Three-photon Rabi model with a Stark term and a Kerr term: which of two sectors lies lower

A doublet (σz = ±1, σ₊ = σ₋† = |↑⟩⟨↓|) couples to an untruncated oscillator a. In units of a's quantum,
H = a†a + σz − 0.5σz a†a + 0.25a†²a² + 0.3(a³ + a†³)(σ₊ + σ₋).
E₁ is the lowest energy among the states that H connects to |0,↓⟩ (no quanta), and E₂ the same for |1,↓⟩. Enclose E₂ − E₁.

Bounds are rounded outwards (lower ones down, upper ones up), and pivots are rounded down. Gaps come from the printed numbers.

First sector. a³σ₊ annihilates |0,↓⟩, and a†³σ₊ and a†³σ₋ alternately generate |0,↓⟩, |3,↑⟩, |6,↓⟩, |9,↑⟩, |12,↓⟩, …. In this chain d(n) = ⟨n|H|n⟩ and β(n) = ⟨n−1|H|n⟩², counting sites from 0.
|6j,↓⟩: d(2j) = 6j − 1 + 0.5(6j) + 0.25(6j)(6j−1) = 9j² + 7.5j − 1, β(2j) = 0.09(6j)(6j−1)(6j−2).
|6j+3,↑⟩: d(2j+1) = (6j+3) + 1 − 0.5(6j+3) + 0.25(6j+3)(6j+2) = 9j² + 10.5j + 4, β(2j+1) = 0.09(6j+3)(6j+2)(6j+1).
Thus d = −1, 4, 15.5, 23.5, 50, 61, 102.5, 116.5, … and β = 0, 0.54, 10.8, 45.36, 118.8, 245.7, 440.64, 718.2, ….

Second sector. a³σ₊ annihilates |1,↓⟩, and a†³σ₊ and a†³σ₋ alternately generate |1,↓⟩, |4,↑⟩, |7,↓⟩, |10,↑⟩, |13,↓⟩, ….
|6j+1,↓⟩: d(2j) = (6j+1) − 1 + 0.5(6j+1) + 0.25(6j+1)(6j) = 9j² + 10.5j + 0.5, β(2j) = 0.09(6j+1)(6j)(6j−1).
|6j+4,↑⟩: d(2j+1) = (6j+4) + 1 − 0.5(6j+4) + 0.25(6j+4)(6j+3) = 9j² + 13.5j + 6, β(2j+1) = 0.09(6j+4)(6j+3)(6j+2).
Thus d = 0.5, 6, 20, 28.5, 57.5, 69, 113, 127.5, … and β = 0, 2.16, 18.9, 64.8, 154.44, 302.4, 523.26, 831.6, ….

In the first sector, ψ = (100, −17, 4, −1) has Σψ² = 10306 and Σdψ² = −10000 + 1156 + 248 + 23.5 = −8572.5, and the links subtract 2(1700√0.54 + 68√10.8 + 4√45.36) ≥ 2999, so ⟨H⟩ ≤ (−8572.5 − 2999)/10306 ≤ −1.122. For any weight q > 0, a link can lower the energy by at most qψ(n)² + (β/q)ψ(n−1)², by a completed square. So H ≥ diag R, with R(n) = d(n) − q(n) − β(n+1)/q(n+1) and q(0) = 0. In the second sector, q(2j) = 0.25(6j+1)(6j) and q(2j+1) = 0.25(6j+4)(6j+3) give
R(2j) = 9j² + 10.5j + 0.5 − 0.25(6j+1)(6j) − 0.36(6j+2) = 6.84j − 0.22,
R(2j+1) = 9j² + 13.5j + 6 − 0.25(6j+4)(6j+3) − 0.36(6j+5) = 0.84j + 1.2.
Beyond site 3, R(n) ≥ R(5) = 2.88 ≥ x = 0.053, so there the pivots of H − x, eliminated inwards by p(n) = d(n) − x − β(n+1)/p(n+1), are at least q(n). From q(4) = 39, rounding down:
p(3): 28.447 − 154.44/39 → 24.487
p(2): 19.947 − 64.8/24.487 → 17.3
p(1): 5.947 − 18.9/17.3 → 4.854
p(0): 0.447 − 2.16/4.854 → 0.002
All are positive, so E₂ ≥ 0.053 > −1.122 ≥ E₁.

Conversely, for E₂, ψ = (50, −15, 4, −1) has Σψ² = 2742 and Σdψ² = 1250 + 1350 + 320 + 28.5 = 2948.5, and the links subtract 2(750√2.16 + 60√18.9 + 4√64.8) ≥ 2790.6, so ⟨H⟩ ≤ (2948.5 − 2790.6)/2742 ≤ 0.058. For E₁, q(2j) = 0.25(6j)(6j−1) and q(2j+1) = 0.25(6j+3)(6j+2) give
R(2j) = 9j² + 7.5j − 1 − 0.25(6j)(6j−1) − 0.36(6j+1) = 6.84j − 1.36,
R(2j+1) = 9j² + 10.5j + 4 − 0.25(6j+3)(6j+2) − 0.36(6j+4) = 0.84j + 1.06.
Beyond site 3, R(n) ≥ R(5) = 2.74 ≥ x = −1.125, and from q(4) = 33:
p(3): 24.625 − 118.8/33 → 21.025
p(2): 16.625 − 45.36/21.025 → 14.467
p(1): 5.125 − 10.8/14.467 → 4.378
p(0): 0.125 − 0.54/4.378 → 0.001
Hence 1.175 ≤ E₂ − E₁ ≤ 0.058 + 1.125 = 1.183.

With more digits, and the two gaps' sum relative to the splitting of about 1.18:
last site kept | E₁ | E₂ | both gaps/splitting | decided | time
1 | [−1.146, −1.105] | [−0.02, 0.14] | 0.17 | yes | 7 ms
2 | [−1.1240, −1.1207] | [0.053, 0.067] | 0.015 | yes | 6 ms
3 | [−1.12338, −1.12294] | [0.0548, 0.0568] | 0.0021 | yes | 9 ms
4 | [−1.123236, −1.123205] | [0.05542, 0.05556] | 1.4e-4 | yes | 10 ms
5 | [−1.1232331, −1.1232302] | [0.055430, 0.055444] | 1.4e-5 | yes | 10 ms
So 1.178660 ≤ E₂ − E₁ ≤ 1.178678 from the last row, against 1.5 without the coupling. The last row's upper states have ⟨a†a⟩ ≈ 0.0915 and ⟨σz⟩ ≈ −0.945, against ⟨a†a⟩ ≈ 1.29 and ⟨σz⟩ ≈ −0.832 (uncertified).

With the couplings scaled by λ:
λ | E₂ − E₁
0.25 | [1.48, 1.49]
0.5 | [1.42, 1.43]
0.75 | [1.32, 1.33]
1 | [1.17, 1.18]
1.25 | [0.950, 0.951]
1.5 | [0.588, 0.589]
2 | [−0.0543, −0.0542]
Both levels are continuous in λ, so they cross between λ = 1.5 and 2.